Anticommuting sets for the Ising model in a tilted field on a bow tie

Each site has a spin ½ with Pauli matrices X, Y, Z, and a string is a product of these. Enclose the lowest eigenvalue E₀ of
  (a) H = −2Z₁Z₂ − 2Z₁Z₃ − 2Z₂Z₃ − 2Z₃Z₄ − 2Z₃Z₅ − 2Z₄Z₅ − X₁ − X₂ − X₃ − X₄ − X₅ − Z₁ − Z₂ − Z₃ − Z₄ − Z₅
  (b) H = −2Z₁Z₂ − 2Z₁Z₃ − 2Z₂Z₃ − 2Z₃Z₄ − 2Z₃Z₅ − 2Z₄Z₅ − X₁ − X₂ − 2X₃ − X₄ − X₅ − Z₁ − Z₂ − Z₃ − Z₄ − Z₅

Bounds are rounded outwards (lower ones down, upper ones up). Percentages come from the rounded numbers as printed.

(a) Giving each term its own lowest eigenvalue, E₀ ≥ −22. These terms anticommute:
  Z₁Z₂ with X₁, X₂
  Z₁Z₃ with X₁, X₃
  Z₂Z₃ with X₂, X₃
  Z₃Z₄ with X₃, X₄
  Z₃Z₅ with X₃, X₅
  Z₄Z₅ with X₄, X₅
  X₁ with Z₁
  X₂ with Z₂
  X₃ with Z₃
  X₄ with Z₄
  X₅ with Z₅
A sum Σ aP of mutually anticommuting strings squares to Σ a², so it is at least −√(Σ a²). Splitting the terms into such groups,
  −X₁ − 2Z₁Z₂ ≥ −√(1 + 4) = −√5
  −X₂ − 2Z₂Z₃ ≥ −√(1 + 4) = −√5
  −X₃ − 2Z₁Z₃ ≥ −√(1 + 4) = −√5
  −X₄ − 2Z₃Z₄ ≥ −√(1 + 4) = −√5
  −X₅ − 2Z₃Z₅ ≥ −√(1 + 4) = −√5
  −Z₁ − Z₂ − Z₃ − Z₄ − Z₅ − 2Z₄Z₅ ≥ −7 (term by term)
and E₀ ≥ −7 − 5√5 ≥ −18.1804.

Putting a = ⟨P⟩ gives Σ⟨P⟩² ≤ 1 on any such set. These inequalities can be added with weights, even where the sets overlap. The weighted sets
  1 × {X₁, Z₁}
  1 × {X₂, Z₂}
  2 × {Z₁Z₂, X₁}
  1 × {X₃, Z₃}
  1 × {Z₁Z₃, X₁}
  1 × {Z₁Z₃, X₃}
  2 × {Z₂Z₃, X₂}
  1 × {X₄, Z₄}
  1 × {Z₃Z₄, X₃}
  1 × {Z₃Z₄, X₄}
  1 × {X₅, Z₅}
  2 × {Z₃Z₅, X₅}
  2 × {Z₄Z₅, X₄}
add up to 2⟨Z₁Z₂⟩² + 2⟨Z₁Z₃⟩² + 2⟨Z₂Z₃⟩² + 2⟨Z₃Z₄⟩² + 2⟨Z₃Z₅⟩² + 2⟨Z₄Z₅⟩² + 4⟨X₁⟩² + 3⟨X₂⟩² + 3⟨X₃⟩² + 4⟨X₄⟩² + 3⟨X₅⟩² + ⟨Z₁⟩² + ⟨Z₂⟩² + ⟨Z₃⟩² + ⟨Z₄⟩² + ⟨Z₅⟩² ≤ 17. By Cauchy–Schwarz, with each squared coupling divided by its coefficient in that sum,
  ⟨H⟩² ≤ 17·(4/2 + 4/2 + 4/2 + 4/2 + 4/2 + 4/2 + 1/4 + 1/3 + 1/3 + 1/4 + 1/3 + 1 + 1 + 1 + 1 + 1) = 629/2,
so E₀ ≥ −√1258/2 ≥ −17.7342.

For an upper bound, take these blocks side by side (unnormalized, with Z = 1 on ↑):
  7|↑↑⟩ + |↑↓⟩ + |↓↑⟩ on sites 1 and 2, with ⟨X₁⟩ = ⟨X₂⟩ = 14/51, ⟨Z₁⟩ = ⟨Z₂⟩ = 49/51, ⟨Z₁Z₂⟩ = 47/51
  7|↑↑↑⟩ + |↑↑↓⟩ + |↑↓↑⟩ on sites 3, 4 and 5, with ⟨X₃⟩ = 0, ⟨Z₃⟩ = 1, ⟨X₄⟩ = ⟨X₅⟩ = 14/51, ⟨Z₄⟩ = ⟨Z₅⟩ = ⟨Z₃Z₄⟩ = ⟨Z₃Z₅⟩ = 49/51, ⟨Z₄Z₅⟩ = 47/51
A term's mean is the product of its parts' means in the blocks. This gives ⟨H⟩ = −2·(47/51) − 2·(49/51) − 2·(49/51) − 2·(49/51) − 2·(49/51) − 2·(47/51) − 14/51 − 14/51 − 14/51 − 14/51 − 49/51 − 49/51 − 1 − 49/51 − 49/51 = −883/51 ≤ −17.3137.

Hence −17.7342 ≤ E₀ ≤ −17.3137, a gap of 2.4% of the trial energy's depth below the spectrum's mean (at 0). Numerically (uncertified) E₀ ≈ −17.4554, so the lower bound has 66% of the slack. In the numerical ground state the sets have Σ⟨P⟩² ≈ 1.00, 1.00, 0.96, 1.00, 0.99, 0.96, 0.99, 1.00, 0.96, 0.99, 1.00, 0.99, 0.96. Equality in the bound would need, among other things, ⟨X₃⟩ ≈ 0.32, ⟨X₂⟩ ≈ 0.32 and ⟨X₅⟩ ≈ 0.32, where that state has 0.11, 0.20 and 0.20.

(b) Term by term, E₀ ≥ −23. Grouping the terms,
  −X₁ − 2Z₁Z₂ ≥ −√(1 + 4) = −√5
  −X₂ − 2Z₂Z₃ ≥ −√(1 + 4) = −√5
  −2X₃ − 2Z₁Z₃ ≥ −√(4 + 4) = −2√2
  −X₄ − 2Z₃Z₄ ≥ −√(1 + 4) = −√5
  −X₅ − 2Z₃Z₅ ≥ −√(1 + 4) = −√5
  −Z₁ − Z₂ − Z₃ − Z₄ − Z₅ − 2Z₄Z₅ ≥ −7 (term by term)
and E₀ ≥ −7 − 2√2 − 4√5 ≥ −18.7727.

The weighted sets
  1 × {X₁, Z₁}
  1 × {X₂, Z₂}
  2 × {Z₁Z₂, X₁}
  1 × {X₃, Z₃}
  2 × {Z₁Z₃, X₃}
  2 × {Z₂Z₃, X₂}
  1 × {X₄, Z₄}
  2 × {Z₃Z₄, X₃}
  1 × {X₅, Z₅}
  2 × {Z₃Z₅, X₅}
  2 × {Z₄Z₅, X₄}
add up to 2⟨Z₁Z₂⟩² + 2⟨Z₁Z₃⟩² + 2⟨Z₂Z₃⟩² + 2⟨Z₃Z₄⟩² + 2⟨Z₃Z₅⟩² + 2⟨Z₄Z₅⟩² + 3⟨X₁⟩² + 3⟨X₂⟩² + 5⟨X₃⟩² + 3⟨X₄⟩² + 3⟨X₅⟩² + ⟨Z₁⟩² + ⟨Z₂⟩² + ⟨Z₃⟩² + ⟨Z₄⟩² + ⟨Z₅⟩² ≤ 17. By Cauchy–Schwarz,
  ⟨H⟩² ≤ 17·(4/2 + 4/2 + 4/2 + 4/2 + 4/2 + 4/2 + 1/3 + 1/3 + 4/5 + 1/3 + 1/3 + 1 + 1 + 1 + 1 + 1) = 4879/15,
so E₀ ≥ −18.0352.

For an upper bound, take these blocks side by side:
  7|↑↑⟩ + |↑↓⟩ + |↓↑⟩ on sites 1 and 2, with ⟨X₁⟩ = ⟨X₂⟩ = 14/51, ⟨Z₁⟩ = ⟨Z₂⟩ = 49/51, ⟨Z₁Z₂⟩ = 47/51
  7|↑↑↑⟩ + |↑↑↓⟩ + |↑↓↑⟩ + |↓↑↑⟩ on sites 3, 4 and 5, with ⟨X₃⟩ = ⟨X₄⟩ = ⟨X₅⟩ = 7/26, ⟨Z₃⟩ = ⟨Z₄⟩ = ⟨Z₅⟩ = 25/26, ⟨Z₃Z₄⟩ = ⟨Z₃Z₅⟩ = ⟨Z₄Z₅⟩ = 12/13
This gives ⟨H⟩ = −2·(47/51) − 2·(49/51)·(25/26) − 2·(49/51)·(25/26) − 2·(12/13) − 2·(12/13) − 2·(12/13) − 14/51 − 14/51 − 2·(7/26) − 7/26 − 7/26 − 49/51 − 49/51 − 25/26 − 25/26 − 25/26 = −7739/442 ≤ −17.5090.

Hence −18.0352 ≤ E₀ ≤ −17.5090, a gap of 3.0% of the trial energy's depth below the spectrum's mean (at 0). Numerically E₀ ≈ −17.6237, so the lower bound has 78% of the slack. In the ground state the sets have Σ⟨P⟩² ≈ 1.00, 1.00, 0.96, 1.00, 0.96, 0.95, 1.00, 0.96, 1.00, 0.95, 0.96. Equality in the bound would need, among other things, ⟨X₃⟩ ≈ 0.38, ⟨X₁⟩ ≈ 0.31 and ⟨X₂⟩ ≈ 0.31, where that state has 0.22, 0.20 and 0.20.